How strongly is ⁶⁴Zn–⁸⁴Kr bound?

Let ρ = r/(4.2 Å) > 0 be the scaled separation in ⁶⁴Zn–⁸⁴Kr, and u = 1/ρ. At rotational quantum number J, in cm⁻¹,

H = −B d²/dρ² + BJ(J + 1)u² + V, B = 0.02634, V = −123.3u⁶ − 346.7u⁸ + 373.2u¹⁰.

B belongs to the reduced mass 36.28 daltons. V was fitted to counterpoise-corrected CCSD(T) energies in a diffuse triple-zeta basis from 3.8 to 9.4 Å (rms error 3% of the depth), so its coefficients are not the true long-range constants. The rounded numbers define H, whose continuum starts at 0.

Bound the lowest energy E at J = 0, and find the highest J at which H has a negative eigenvalue. All claims are about this model, not about experiment.

Bounds, including the tabulated min U and any figure marked "at least" or "at most", are rounded outwards (lower ones down, upper ones up). The percentages below come from the printed numbers.

V is lowest at u = 0.9755 (r = 4.306 Å), so E ≥ −99.331. The harmonic quantum there is 18.86. For any W(u), H = B(−d/dρ + W)(d/dρ + W) + U at J = 0, with U = V − 0.02634(W² + u² dW/du), so E ≥ min U. The wall 373.2u¹⁰ keeps U bounded below only if W has degree at most 5, with a top coefficient of at most 120 in size. With a constant and one power, the bounds and their slack (the distance to the best upper bound below, −90.151986) are:

W | min U | slack/zero-point energy (9.18)
60 − 60u | −97.9 | 84%
60 − 64u² | −96.3 | 67%
59.9 − 66u³ | −94.7 | 50%
59 − 68u⁴ | −93.2 | 33%
58.9 − 70u⁵ | −91.7 | 17%

The best of these has U ≈ −91.379 + 217.200u⁵ − 114.081u⁶ − 346.700u⁸ + 244.134u¹⁰, with minima −91.38 at u = 0 and −91.61 at u = 0.98. Each row below adds the power for which the search found the highest bound (the time is for its last solution alone):

added | W | min U | slack | time
u³ | 52.0809 + 49.2504u³ − 114.4555u⁵ | −90.1551 | 0.034% | 400 ms
u² | 55.63804 − 18.89366u² + 68.7366u³ − 118.6067u⁵ | −90.1538 | 0.020% | 300 ms
u⁴ | 58.5035 − 37.74648u² + 95.6436u³ − 11.53436u⁴ − 117.99293u⁵ | −90.1531 | 0.012% | 200 ms
u | −55.248 + 621.2343u − 1375.13939u² + 1516.76671u³ − 757.724297u⁴ + 36.98302u⁵ | −90.152038 | 0.00057% | 200 ms

From above, ρ^371 exp(−357.4ρ) has ⟨uⁿ⟩ = 714.8ⁿ(742 − n)!/742!. Its kinetic energy is 4.5405 and ⟨V⟩ = −100.5653 − 267.0810 + 273.0233, so E ≤ −90.082. With the same exponential, Ritz's method gives −90.15104 with ρ^370 to ρ^373, −90.151985 with ρ^368 to ρ^377 and −90.151986 with ρ^361 to ρ^390. The dissociation energy of ⁶⁴Zn–⁸⁴Kr thus lies in [90.151986, 90.152038] cm⁻¹, at least 90.7% of the well's depth. The harmonic level, min V plus half the quantum or −89.901, is too high by at least 0.25.

Rotation unbinds the pair once 0.02634J(J + 1) + U/u² ≥ 0 everywhere. With W = 0, V/u² ≥ −107.954, which rules out J ≥ 64. With W = 61.5u − 82u⁵,

U/u² ≈ −101.2444 + 153.1646u⁴ − 346.7000u⁶ + 196.0898u⁸ ≥ −101.3090,

and 0.02634·62·63 = 102.88404 rules out J ≥ 62. At J = 61, 60 powers of ρ give an energy of at most −0.722. So the last bound rotational level of ⁶⁴Zn–⁸⁴Kr has J = 61.

Gaps and ratios use the printed bounds unless stated. Intermediate decimals and uncertified values are each rounded from full precision, but the harmonic level uses the printed min V and quantum. The final lower bound is that of the W with 6 adjustable terms.